Three proposed lower bounds for Li₂⁵⁺ at R = 0.37

In atomic units and in the continuum, h = −∇²/2 − 3/r₁ − 3/r₂, with the centres fixed 0.37 apart. E is its lowest level.
Test these claims.
(a) Give the centres 3/4 and 1/4 of the kinetic energy: E ≥ −(9/2)/(3/4) − (9/2)/(1/4).
(b) By Teller's theorem the total energy, with the repulsion 9/0.37, is at least that of the separated parts, so E ≥ −9/2 − 9/0.37.
(c) The 1s orbital of the first centre is that atom's exact ground state, so perturbing it to first order gives E ≥ −9/2 − 3·(1 − 2.11·e^(−2.22))/0.37.

Final and intermediate bounds are rounded outwards (lower ones down, upper ones up) unless marked otherwise, with their coefficients and those of P rounded in the safe direction. Gaps come from the printed bounds.

1. A bound that holds. Put ξ = (r₁ + r₂)/0.37, η = (r₂ − r₁)/0.37, x = η² and ψ = (ξ + c)^σ·e^(−pξ)P(x), with σ = 2.22/(2p) − 1. Then hψ/ψ + 2p²/0.37² = (GP/P − f)/(2r₁r₂), where y = 1/(ξ + c),
f = σ[2pc + σ + 1 − 2(p(c² − 1) + cσ)y + (σ − 1)(c² − 1)y²] and GP = (1 − x)(p²P − 2P′ − 4xP″) + 4xP′.
By Barta's inequality, P > 0 and GP ≥ P·max f prove that h is at least −2p²/R², with R the distance between the centres. P comes from the power series, and a polynomial is nonnegative on [0, 1] if its coefficients' running sums are.
At p = 0.935, σ = 2.22/1.87 − 1 ≈ 0.18717, and c = 0.92 gives f ≤ 0.5442 − 0.0106y + 0.0234y² ≤ 0.5451 for 0 < y ≤ 1/1.92.
P = 1 + 0.16x has GP − 0.5451P = 0.009125 + 0.138435x − 0.139876x², with running sums 0.009125, 0.14756, 0.007684.
So E ≥ −2·0.935²/0.37² ≥ −12.772.

2. A trial state. Take e^(−0.87ξ)Y with Y = 1 + 0.2η². The volume element is (ξ² − η²)dξ dη. So for charges Z₁ and Z₂ and a decay rate w in ξ, ⟨h⟩ = 2⟨w²(ξ² − 1) + (1 − η²)Y′²/Y² − R(Z₁ + Z₂)ξ − R(Z₁ − Z₂)η⟩/(R²⟨ξ² − η²⟩), with separate averages over ξ and η. The weight e^(−1.74ξ) on ξ > 1 gives ⟨ξ⟩ = 137/87 and ⟨ξ²⟩ = 21269/7569. Also
Y² = 1 + 0.4η² + 0.04η⁴ and (1 − η²)Y′² = 0.16η² − 0.16η⁴.
The weight Y² has mean 428/375 on |η| < 1, and gives ⟨η²⟩ = 275/749 and ⟨(1 − η²)Y′²/Y²⟩ = 2/107. So
⟨h⟩ ≈ 2(0.87²·1.81001 + 0.0186916 − 2.22·1.57471)/(0.37²(2.81001 − 0.367156)), and ⟨h⟩ ≤ −12.601.

3. The claims.
(a) comes to −24, and is sound. The best share for the first is 1/2, which gives −18.
(b) comes to −28.824 (rounded up). That's true, as E ≥ −12.772, but the argument fails. Teller's theorem is about the Thomas–Fermi functional, not the Schrödinger equation.
(c) comes to −10.751 (rounded down), and is false: the trial state lies at least 1.85 below it. E is concave in the second charge, so its tangent is an upper bound.

Result: −12.772 ≤ E ≤ −12.601. Relative to the trial state's total binding, 12.601, the gaps are 1.4% (local energy) and 90.5% (claim (a)).